Weighted cluster bounds for the infinite-U Hubbard model on a chain with hexagons and five sites per cell at n = 7/10

Spin-½ electrons move on an infinite one-dimensional lattice with sites A, B, C, D and E in each cell, and the operators c are projected so that no site is doubly occupied. Each cell's bonds, with the far end's cell offset in brackets, are of four types:
  α: A–B
  β: A–D, C–A(1)
  γ: A–E
  δ: B–C, D–B(1)
Coordination numbers are 4 for A, 3 for B, 2 for C and D, and 1 for E.

  H = −Σ_bonds t T_ij,

with T_ij = Σ_σ (c†_iσ c_jσ + h.c.) and n_i = n_i↑ + n_i↓. Here t = 1. There are n = 7/10 electrons per site, or 7/2 per cell, and e is the ground-state energy per site. How well do clusters of 2 to 10 sites bound e from below?

Bounds are rounded outwards (lower ones down, upper ones up), and levels are rounded down unless marked “about”; a tiny safety margin can shift even round values. Unless stated otherwise, gaps and percentages come from the printed numbers.

Single bonds. Sharing each site's terms equally among its bonds writes H − μ Σ n_i, with μ = 2.5, as a sum of two-site operators h.
  α, 1 per cell (1 = A, 2 = B): h = −T_12 − 0.625 n_1 − (5/6) n_2. With N = 0 to 2 electrons the lowest levels are 0, −35/48 − (1/48)√2329 ≥ −1.7346 and −35/24.
  β, 2 per cell (1 = A, 2 = D): h = −T_12 − 0.625 n_1 − 1.25 n_2. The levels are 0, −0.9375 − 0.0625√281 ≥ −1.9852 and −1.875.
  γ, 1 per cell (1 = A, 2 = E): h = −T_12 − 0.625 n_1 − 2.5 n_2. The levels are 0, −1.5625 − 0.0625√481 ≥ −2.9333 and −3.125.
  δ, 2 per cell (1 = B, 2 = C): h = −T_12 − (5/6) n_1 − 1.25 n_2. The levels are 0, −25/24 − (1/24)√601 ≥ −2.0632 and −25/12.
A cell has ⟨Σ n_i⟩ = 3.5, so e ≥ [−1.7346 + 2 × (−1.9852) − 3.125 + 2 × (−2.0834) + 2.5 × 3.5]/5 ≥ −0.8494.

Upper bounds come from trial states. Uncorrelated sites, filled at random, have energy 0. A Fermi sea with one fixed spin direction on each site (a net spin of 0.35 per site) gives e ≤ −0.5677. Matrix-product states of bond dimension 16, 40 and 100 give e ≤ −0.5736, −0.5795 and −0.5807. A gap is the distance from a lower bound to −0.5807, relative to the energy 0.5807 gained over the uncorrelated sites.

Anderson's clusters. Averaging a ground state over the lattice's symmetries keeps its energy and gives equivalent terms equal means. The equivalent sites are C ~ D. So if a cluster operator h has the same total coefficient, for each type of term, as one cell of H − μ Σ n_i, then 5e − 3.5μ = ⟨h⟩, which is at least the lowest level λ of h over all sectors of particle number and Sᶻ. Each bound has its own best μ, and a cluster's means refer to a mixture of the lowest states of h with the right density. Several clusters (I, II, …) may share h, and then their λ add. In equal sharing, each of them counts once for every symmetric copy that it has per cell. The table gives the lower bound on e when each total is shared equally, and when the shares are optimized. Sites are named by position, so B1 is site B of cell 1.
row | sites | shape | bonds | largest sector | equal weights | optimized | gap | seconds
(a) | A0 B0 E0; A0 D0 B1 | path; path | 1α 1γ; 1β 1δ | 6 | −0.7993 | −0.7699 | 33% | <0.1
(b) | A0 B0 C0 E0; A0 B0 D0 E0 | path; star | 1α 1γ 1δ; 1α 1β 1γ | 12 | −0.8517 | −0.7451 | 28% | 0.1
(c) | A0 D0 E0 B1; D0 A1 B1 C1 | path; star | 1β 1γ 1δ; 1α 2δ | 12 | −0.7593 | −0.7093 | 22% | 0.1
(d) | A0 B0 C0 D0 E0 | tree | 1α 1β 1γ 1δ | 30 | −0.7056 | −0.7056 | 22% | <0.1
(e) | A0 B0 D0 E0 B1 | tree | 1α 1β 1γ 1δ | 30 | −0.6788 | −0.6725 | 16% | <0.1
(f) | C0 D0 A1 B1 C1 E1 | tree | 1α 1β 1γ 2δ | 90 | −0.7071 | −0.6908 | 19% | 0.1
(g) | B0 C0 A1 B1 D1 E1 | tree | 1α 2β 1γ 1δ | 90 | −0.7403 | −0.6639 | 14% | 0.2
(h) | A0 B0 C0 D0 E0 A1 B1 | 6-ring, one dangling site | 2α 2β 1γ 2δ | 210 | −0.6615 | −0.6553 | 13% | 0.3
(i) | B0 C0 A1 B1 D1 E1 B2 | tree | 1α 2β 1γ 2δ | 210 | −0.6490 | −0.6463 | 11% | 0.2
(j) | A0 B0 C0 D0 E0 A1 B1 E1 | 6-ring, two dangling sites | 2α 2β 2γ 2δ | 560 | −0.6481 | −0.6481 | 12% | 0.3
(k) | B0 C0 D0 A1 B1 C1 D1 E1 | tree | 1α 2β 1γ 3δ | 560 | −0.6413 | −0.6244 | 7.5% | 0.6
(l) | A0 B0 C0 D0 E0 A1 B1 C1 E1 | 6-ring, three dangling sites | 2α 2β 2γ 3δ | 1680 | −0.6550 | −0.6372 | 9.7% | 3
(m) | A0 B0 C0 D0 A1 B1 C1 D1 E1 | 6-ring, three dangling sites | 2α 3β 1γ 3δ | 1680 | −0.6511 | −0.6174 | 6.3% | 3
(n) | A0 B0 C0 D0 E0 A1 B1 C1 D1 E1 | 6-ring, four dangling sites | 2α 3β 2γ 3δ | 4200 | −0.6427 | −0.6168 | 6.2% | 37
(o) | C0 D0 A1 B1 C1 D1 E1 A2 B2 C2 | 6-ring, four dangling sites | 2α 3β 1γ 4δ | 4200 | −0.6457 | −0.6133 | 5.6% | 25
With equal weights (b), (f), (g), (l), (m), (n) and (o) each lose to some smaller cluster. Optimized, (k) with 8 sites beats every equal-weight row. At equal size, optimized (i) beats (h) and (k) beats (j) despite having fewer bonds.

Number the sites as listed, from 1. Row (a) has bonds α 12, γ 13 in I and β 12, δ 23 in II. Its optimized weights, at μ = 1.39, round to
  h on I = −T_12 − T_13 − 1.55 n_1 − 1.21 n_2 − 1.39 n_3.
  h on II = −2 T_12 − 2 T_23 + 0.16 n_1 − 0.18 n_3 − 2.78 n_2.
With 0, 1, 2, … electrons the lowest levels are about 0.00, −2.85, −4.148, −4.150 on I; 0.00, −4.546, −4.566, −2.80 on II. The proved minima give e ≥ [−4.1501 − 4.5661 + 1.39 × 3.5]/5 ≥ −0.7703. A separate certificate, not shown, has less rounded coefficients, and its own minima over all particle numbers give −0.7699.

Row (e) has bonds α 12, β 13, γ 14, δ 35. Its optimized weights, at μ = 1.35, round to
  h = −T_12 − 2 T_13 − T_14 − 2 T_35 − 1.35 n_1 − 0.37 n_2 − 0.98 n_5 − 2.7 n_3 − 1.35 n_4.
The levels are about 0.00, −4.98, −7.15, −8.087, −8.088, −6.75. The proved minimum gives e ≥ [−8.0878 + 1.35 × 3.5]/5 ≥ −0.6726. A separate certificate with less rounded coefficients gives −0.6725.

Row (g) has bonds α 34, β 23 35, γ 36, δ 12. Its optimized weights, at μ = 1.54, round to
  h = −T_34 − 1.64 T_23 − 0.36 T_35 − T_36 − 2 T_12 − 1.54 n_3 − 1.16 n_1 − 0.38 n_4 − 2.87 n_2 − 0.21 n_5 − 1.54 n_6.
The levels are about 0.00, −4.90, −7.35, −8.45, −8.709, −8.706, −7.70. The proved minimum gives e ≥ [−8.7094 + 1.54 × 3.5]/5 ≥ −0.6639.

Row (m) has bonds α 12 56, β 14 35 58, γ 59, δ 23 46 67. In its certificate, at μ = 1.09, h is the sum over rows of the coefficient times the average of the operators.
operators | equal share | mean at equal shares (uncertified) | optimized coefficient, rounded
T_ij on α bonds, total −1:
  T_12 | 1/2 | 0.59 | −0.03
  T_56 | 1/2 | 0.38 | −0.97
T_ij on β bonds, total −2:
  T_14 | 1/3 | 0.57 | −0.33
  T_35 | 1/3 | 0.52 | −1.06
  T_58 | 1/3 | 0.54 | −0.61
T_ij on δ bonds, total −2:
  T_23 | 1/3 | 0.59 | −0.57
  T_46 | 1/3 | 0.61 | −0.89
  T_67 | 1/3 | 0.57 | −0.54
n_i on A, total −1.09:
  n_1 | 1/2 | 0.65 | −0.13
  n_5 | 1/2 | 0.49 | −0.96
n_i on B, total −1.09:
  n_2 | 1/2 | 0.62 | −0.3
  n_6 | 1/2 | 0.57 | −0.79
n_i on C and D, total −2.18:
  n_3 | 1/4 | 0.67 | −0.97
  n_4 | 1/4 | 0.64 | −0.76
  n_7 | 1/4 | 0.79 | −0.24
  n_8 | 1/4 | 0.84 | −0.21
The terms that leave no choice add −T_59 − 1.09 n_9.
The levels are about 0.00, −2.88, −4.63, −5.81, −6.41, −6.79, −6.902, −6.903, −6.57, −5.45. The proved minimum gives e ≥ [−6.9026 + 1.09 × 3.5]/5 ≥ −0.6176. A separate certificate with less rounded coefficients gives −0.6174. Equal weights let ⟨T_12⟩ exceed ⟨T_56⟩ by 0.21, and the optimum brings both to about 0.48.

Reweighting (m) gains 0.0337, or 48% of its gap at equal weights. By the unrounded bounds of separate runs, reweighting only n_i gives 34% of that gain and only T_ij gives 27%.

The gap 0.0367 of (m) splits among the terms of H by the difference of their uncertified means:
term | coefficient per site | mean in the bound | in the best trial state | part of the gap
T_ij on α bonds | −0.2 | 0.480 | 0.478 | 0.0004
T_ij on β bonds | −0.4 | 0.534 | 0.485 | 0.020
T_ij on γ bonds | −0.2 | 0.411 | 0.446 | −0.007
T_ij on δ bonds | −0.4 | 0.564 | 0.505 | 0.024

Result: −0.6133 ≤ e ≤ −0.5807, a gap of 5.6%. The lower bound comes from row (o), by a separate certificate that is not shown. The best mean-field energy found, −0.5677, is too high by 0.0130 to 0.0456.